Sharing out the kinetic energy in H₈⁷⁺ as a hexagonal bipyramid

Nuclei 1–6 (charge 1) are at height z = 0, 1.5 from the z axis, at azimuths 0°, 60°, …, 300°; nucleus 7 (charge 1) is at (0,0,1.2); nucleus 8 (charge 1) is at (0,0,−1.2). They are held fixed. An electron in ℝ³, at distances r₁, …, r₈ from them, has H = −½Δ − 1/r₁ − … − 1/r₈ in atomic units. How well do fragments of fewer than 8 nuclei bound its ground energy E from below?

Bounds are rounded outwards (lower ones down, upper ones up). Gaps, and the percentages of them closed, come from the printed bounds.

The point group D₆h makes the sites within {1–6} and {7,8} equivalent. The distances are
site | to 1 | to 2 | to 3 | to 4 | to 5 | to 6 | to 7 | to 8
1 | 0 | 1.5 | 2.60 | 3 | 2.60 | 1.5 | 1.92 | 1.92
7 | 1.92 | 1.92 | 1.92 | 1.92 | 1.92 | 1.92 | 0 | 2.4

If H is an average of Hamiltonians with charges on fewer sites, E is at least the average of their ground energies, since H's ground state is a trial state for each of these fragments. If each fragment's weight is shared among its images under D₆h, it's enough to match the total charges 6 on {1–6} and 2 on {7,8}. Single atoms do best with charge 8 each and the weights 3/4 and 1/4, which gives E ≥ −32. For more sites, a search with linear programs picks weights, and charges in steps of 0.5. Beyond pairs it skips some sets of sites, favouring the most spread out. Pairs are certified in spheroidal coordinates, larger fragments by Birman–Schwinger.

With nearest-neighbour pairs:
−½Δ − 4/r₁ − 4/r₂ (sites 1.5 apart) ≥ −10.86, weight 1/2
−½Δ − 4/r₁ − 4/r₇ (sites 1.92 apart) ≥ −10.14, weight 1/2
The charges add up: (1/2)(8) + (1/2)(4) = 6 on {1–6}; (1/2)(4) = 2 on {7,8}. So E ≥ −(1/2)(10.86) − (1/2)(10.14) ≥ −10.50.

With all pairs:
−½Δ − 4/r₁ − 4/r₄ (sites 3 apart) ≥ −9.34, weight 3/4
−½Δ − 4/r₇ − 4/r₈ (sites 2.4 apart) ≥ −9.68, weight 1/4
The charges add up: (3/4)(8) = 6 on {1–6}; (1/4)(8) = 2 on {7,8}. So E ≥ −(3/4)(9.34) − (1/4)(9.68) ≥ −9.43.

With triples:
−½Δ − 2.5/r₁ − 2.5/r₃ − 2.5/r₅ (sites 2.60, 2.60, 2.60 apart) ≥ −5.20, weight 2/3
−½Δ − 3/r₁ − 3/r₇ − 3/r₈ (sites 1.92, 1.92, 2.4 apart) ≥ −7.77, weight 1/3
The charges add up: (2/3)(7.5) + (1/3)(3) = 6 on {1–6}; (1/3)(6) = 2 on {7,8}. So E ≥ −(2/3)(5.20) − (1/3)(7.77) ≥ −6.06.

With quadruples:
−½Δ − 2/r₁ − 2/r₂ − 2/r₄ − 2/r₅ (sites 1.5, 3, 2.60, 2.60, 3, 1.5 apart) ≥ −5.21, weight 1/11
−½Δ − 2/r₁ − 2/r₃ − 2/r₅ − 1.5/r₇ (sites 2.60, 2.60, 1.92, 2.60, 1.92, 1.92 apart) ≥ −4.75, weight 8/11
−½Δ − 2.5/r₁ − 2.5/r₄ − 2.5/r₇ − 2.5/r₈ (sites 3, 1.92, 1.92, 1.92, 1.92, 2.4 apart) ≥ −7.15, weight 2/11
The charges add up: (1/11)(8) + (8/11)(6) + (2/11)(5) = 6 on {1–6}; (8/11)(1.5) + (2/11)(5) = 2 on {7,8}. So E ≥ −(1/11)(5.21) − (8/11)(4.75) − (2/11)(7.15) ≥ −5.23.

All 8 nuclei together, with 20 Sturmian shells each, give −4.70232 ≤ E ≤ −4.70136 in 2.4 s. Gaps are measured from −4.70136.
fragments | site sets tried | lower | gap/(−E) | previous gap closed | added time
atoms | 2 | −32 | 581% | – | –
nearest-neighbour pairs | 2 | −10.50 | 123% | 79% | 90 ms
all pairs | 5 | −9.43 | 101% | 18% | 0.2 s
triples | 5 | −6.06 | 29% | 71% | 12 s
quadruples | 6 | −5.23 | 11% | 61% | 12 s

By weight, the chosen pairs are 2.85 apart, against 2.11 over all 28 pairs. Searching again without one pair and its equivalents takes −9.43 to −9.74 for {7,8} and −9.59 for {1,4}. The pair bound lets each fragment choose its own state, with these uncertified moments:
state | ⟨−½Δ⟩ | ⟨1/r⟩ at 1–6 | ⟨1/r⟩ at 7,8
{1,4}, charges 4, 4 | 7.99 | 2.17 | –
{7,8}, charges 4, 4 | 7.93 | – | 2.20
all 8 | 0.75 | 0.662 | 0.742
On average they pay 7.98 of kinetic energy for 17.4 of attraction, where the real state pays 0.75 for 5.5.

The nuclei repel by at least 13.97, so the −10.50 from nearest-neighbour pairs, unlike the atoms' bound, puts this geometry above −0.5, the energy of hydrogen and 7 distant bare nuclei.